How much frustration a ferromagnet on the square-hexagon-dodecagon lattice with the short diagonals of its dodecagons survives, J = (−1, J₂, −0.5, −1)

Spins 1/2 sit on the infinite square-hexagon-dodecagon lattice with the short diagonals of its dodecagons. Its 2D cell has twelve sites (A1 to A12), and A9(1,0) is A9 shifted by (1,0) cells. Each cell's 30 bonds form four symmetry classes:
class 1, J₁ = −1: A1–A9(1,0), A2–A12(1,0), A3–A11(1,−1), A4–A10(0,1), A5–A6(−1,1), A7–A8(0,−1) (making dimers)
class 2, J₂ > 0: A1–A2, A3–A6, A4–A8, A5–A11, A7–A10, A9–A12 (making dimers)
class 3, J₃ = −0.5: A1–A3, A2–A8, A4–A11, A5–A12, A6–A7, A9–A10 (making dimers)
class 4, J₄ = −1: A1–A6, A1–A8, A2–A3, A2–A4, A3–A7, A4–A5, A5–A9, A6–A10, A7–A9, A8–A11, A10–A12, A11–A12 (short diagonals, making hexagons)
H = Σ J Sᵢ·Sⱼ counts each bond once, with ħ = 1. Bound J₂*, the largest J₂ at which the fully polarized state is a ground state.

Bounds, including the single magnon's threshold, are rounded outwards (lower ones down, upper ones up), and a tiny safety margin can shift even round values. Gaps and percentages come from the printed bounds, but the figure after “at least” is the exact difference, rounded down.

Let p₁, p₂, p₃, p₄ average the singlet projector Π = 1/4 − S·S by class. A cell's energy exceeds the polarized state's by 6p₁ − 6J₂p₂ + 3p₃ + 12p₄. Three spins obey aΠ₁₂ + bΠ₂₃ ≥ Π₁₃/(1/a + 1/b) for a, b > 0, like conductances in series. The path A1–A8–A2 spans a class-2 bond. Sharing each ferromagnetic coupling among that path's symmetry copies gives 1/2 to its one class-3 bond and 2 to its one class-4 bond. So J₂* ≥ 1/(2 + 1/2) = 2/5.

To test a magnon, tilt the spins by small angles proportional to u = −1, 1, 2, 2, 2, −2, 2, −2, 1, −2, −2, −1 on A1, A2, A3, A4, A5, A6, A7, A8, A9, A10, A11, A12, changing sign with each step along the second axis. A bond's Π is then proportional to (Δu)², and by class Σ(Δu)² is 2 × 2² = 8, 2 × 2² + 4 × 4² = 72, 4 × 3² + 2 × 4² = 68 and 8 × 1² = 8. So J₂* ≤ (8 + 0.5 × 68 + 8)/72 = 25/36 < 0.695.

Each of these optimized states lies below the polarized one for J₂ over its entry, by interval arithmetic.
state | J₂* ≤
one magnon, with Bloch phases (120°, −120°) per cell | 0.661
24 unentangled spins, repeated by (1,0) (1,−2), with p₂ = 0.48 | 0.750
two 12-site clusters, repeated by (1,0) (1,−2), with p₂ = 0.72 | 0.627
two 12-site clusters joined by six 4-site gates, repeated by (1,0) (1,−2), with p₂ = 0.80 | 0.590
A search for compact bound states of two, three or four magnons found none that beats one magnon.

Spread the coefficients of 6p₁ − 6J₂p₂ + 3p₃ + 12p₄ over a cluster to make an operator W, perhaps with added terms whose weights cancel over equivalent places. If W ≥ 0, then summing its symmetry copies shows that no state lies below the polarized one, so J₂* ≥ J₂. Here are six of 50 clusters tried with tuned weights, each the best trade-off of bound and simplicity in its size range, except IV, picked as a weaker contrast:
I, a class-3 bond with four of its six neighbours: A1, A3, A2, A6, A9(1,0), A11(1,−1)
II, a hexagon with two of its 14 neighbours: A1, A8, A7(0,1), A6(0,1), A5(1,0), A9(1,0), A2, A12(1,0)
III, a hexagon with five of its twelve neighbours: A1, A3, A11(1,−1), A4(1,−1), A10(1,0), A9(1,0), A2, A12(1,0), A8(1,−1), A7(1,0), A5(1,−1)
IV, a square with its eight neighbours: A1, A2, A12(1,0), A9(1,0), A3, A8, A5(1,0), A10(1,0), A4, A6, A7(1,0), A11(1,0)
V, a hexagon with seven of its twelve neighbours: A1, A3, A11(1,−1), A4(1,−1), A10(1,0), A9(1,0), A2, A12(1,0), A8(1,−1), A7(1,0), A5(1,−1), A6, A5(1,0)
VI, a hexagon with eight of its 14 neighbours: A1, A8, A7(0,1), A6(0,1), A5(1,0), A9(1,0), A2, A12(1,0), A4, A11(1,0), A3(0,1), A10(0,1), A3, A10(1,0)
The table has the best J₂ at which a search by Newton's method certified each, to 0.001, with the number of free weights in brackets.
cluster | sites | equal weights | tuned weights | added pair terms | added four-site terms | gap relative to 0.590 | seconds
I | 6 | 0.399 | none free | none free | none free | 32% | <0.1
II | 8 | 0.285 | 0.439 (3) | 0.479 (6) | 0.493 (21) | 16% | 0.6
III | 11 | 0.409 | 0.468 (14) | 0.502 (42) | not run | 15% | 21
IV | 12 | 0.389 | 0.399 (2) | none free | not run | 32% | 2
V | 13 | 0.463 | 0.505 (19) | 0.511 (57) | not run | 13% | 43
VI | 14 | 0.417 | 0.507 (10) | 0.514 (28) | not run | 13% | 23

At J₂ = 0.5, number the sites of VI from 1 to 14 and share out these weights evenly:
Π, class 1, total 6: 1.6 over 1–6; 1.4 over 2–3, 4–5; 0.5 over 7–8; 2.5 over 9–12, 10–11
Π, class 2, total −3: −1.2 over 1–7, 6–8; −0.9 over 2–9, 5–10; −0.9 over 3–12, 4–11
Π, class 3, total 3: 0.2 over 1–13, 6–14; 1.8 over 2–7, 5–8; 1 over 3–4
Π, class 4, total 12: 4 over 1–2, 5–6; 3.9 over 3–11, 4–12; 3.4 over 7–9, 8–10; 0.7 over 7–13, 8–14
Interval Cholesky factorization proves W ≥ 0.024 outside the polarized multiplet, where it vanishes, so J₂* ≥ 0.5. The table's 0.507 comes from a separate certificate at that J₂, with the weights tuned to seven decimals.

The best lower bound is the table's entry for VI with added pair terms, whose certificate isn't printed. So 0.514 ≤ J₂* ≤ 0.590. Cluster VI closes 60% of the distance from 0.4 to 0.590. The softest single magnon found would put the threshold at 0.661, which the state of two 12-site clusters joined by six 4-site gates proves too high by at least 0.070.